Ground state of 24 particles with the Yukawa repulsion exp(−2r)/r on a cone

24 identical classical particles lie on the cone z = 2ρ, ρ ≤ 1 (ρ is the distance from the z axis). Each of the 276 pairs adds v = exp(−2r)/r, with r the straight-line distance. Enclose the lowest energy E₀ over all configurations.

Bounds, including the cost of any other n, are rounded outwards (lower ones down, upper ones up). Gaps come from the printed bounds.

The tangent in r² at r = 1.81 gives v ≥ 0.048978 − 0.010434r² (rounded outwards). All points lie in a ball of squared radius 1.5625, so Σ_pairs r² ≤ 900, and E₀ ≥ 4.1. A regular 24-gon at ρ = 1 has the distances 0.261, 0.518, 0.765, 1, 1.218, 1.414, 1.587, 1.732, 1.848, 1.932, 1.983, 2. Unrounded, they give v = 2.273, 0.6861, 0.2827, 0.1353, 0.07194, 0.04179, 0.02638, 0.01807, 0.01344, 0.01087, 0.009558, 0.009158, so E₀ ≤ 85.8.

The best of 600 numerical descents (point group Cs), with its particles grouped by place on the meridian, and with distances and energies from the unrounded positions:
particles | ρ | z | azimuths φ (°) | nearest r | Σv within
1 | 0 | 0 | – | 0.457 | 0
1 | 0.204 | 0.409 | 106 | 0.457 | 0
1 | 0.33 | 0.661 | 286 | 0.591 | 0
2 | 0.444 | 0.887 | 16 196 | 0.598 | 0.191
1 | 0.5 | 0.999 | 106 | 0.625 | 0
6 | 0.68 to 0.73 | 1.37 to 1.45 | 11 70 142 201 258 314 | 0.63 to 0.64 | 2.613
12 | 1 | 2 | 0 31 61 91 121 151 181 212 242 271 301 330 | 0.51 to 0.52 | 10.767
Pairs between rows add 20.413. The total, verified and rounded up, gives E₀ ≤ 33.984.

Let K(x, x′) = Σ_m K_m(s, s′) cos m(φ − φ′), s being the place on the meridian. If each K_m is a positive semidefinite form in a few functions of s, then Σ_ij K, with i = j included, is a sum of squares. Subtracting it and sharing the one-body terms among the pairs gives E₀ ≥ 276 min [v − 2K(x, x′) + W(x) + W(x′)] with W = −K(x, x)/23. With functions adapted to the trial configuration above, a semidefinite program picks K at sampled positions, and the minimum is then bounded rigorously on small cells that cover all positions. Its dual, the relaxed optimum, is a pair distribution that no configuration need have. The table gives its (uncertified) particle count and mean z in zones cut midway between the rows above, omitting zones with under 0.01 and merging neighbours whose means nearly coincide. Gaps are relative to 24a|v′(a)| = 33.6, with a = 0.517 the median nearest distance.
functions for m = 0, 1, … | relaxed optimum | lower bound | gap | seconds
5 3 1 1 | 1.52 at ≈0, 0.06 at 0.36, 0.22 at 0.65, 0.18 at 0.87, 5.14 at 1.08, 0.4 at 1.26, 16.48 at 1.99 | 20.7 | 40% | 4.5
6 4 3 2 1 1 | 1.74 at ≈0, 0.16 at 0.5, 2.62 at 0.75, 0.08 at 1.1, 5.24 at 1.31, 14.16 at 2 | 29.03 | 15% | 4.9
9 6 5 4 3 2 2 1 | 1.07 at ≈0, 1.19 at 0.49, 0.57 at 0.64, 1.75 at 0.85, 0.55 at 0.98, 5.83 at 1.36, 13.04 at 2 | 33.010 | 2.9% | 5.9
12 9 8 7 6 5 4 3 3 2 1 1 | 0.99 at ≈0, 1.05 at 0.42, 0.98 at 0.67, 2.55 at 0.9, 0.13 at 1.08, 6.17 at 1.41, 12.13 at 2 | 33.863 | 0.36% | 13
13 12 11 10 9 7 7 6 5 4 3 3 2 1 1 1 | 1 at ≈0, 1.02 at 0.42, 1.05 at 0.67, 2.62 at 0.91, 6.21 at 1.41, 12.1 at 2 | 33.877 | 0.32% | 28

A harmonic costs nothing on a thin ring where its own sum vanishes. On the trial's largest row, the unrounded angles give Σ_ij cos m(φ − φ′) = 0.004, 0.01, 0.0001, 0.0001, 0.003, 0.03, 0.005, 0.0005, 0.004, 0.12, 0.54, 142.23, 0.67, 0.3 for m = 1 to 14. Of the best kernel's gap of 0.107 (with shares from unrounded values), 18% is the trial's Σ_ij K, led by m = 6 (3%) and m = 0 (3%). Passing from sampled positions to whole cells loses 68%, and the rest is pairs above the minimum.

The number n of particles with z < 1.75 is 12 in the trial and 11.9 in the best kernel's relaxed optimum. Once n is fixed, pairs with two, one or no particles there can have separate minima. For n = 12 a new kernel gives 66 × 0.122593 + 144 × 0.124951 + 66 × 0.1187 ≥ 33.918. One more kernel is made for n = 0 to 11 together and one for n = 13 to 24 together (76 s in all), and each n takes the best bound from any kernel, the earlier ones included:
n | E, at least
0 to 9 | 35.027
10 | 34.578
11 | 34.111
12 | 33.918
13 | 34.186
14 | 34.649
15 to 24 | 35.105
Every ground state thus has n = 12, and any other n costs at least 0.12 more. In all, 33.918 ≤ E₀ ≤ 33.984, a gap of 0.20% against the tangent's 89%.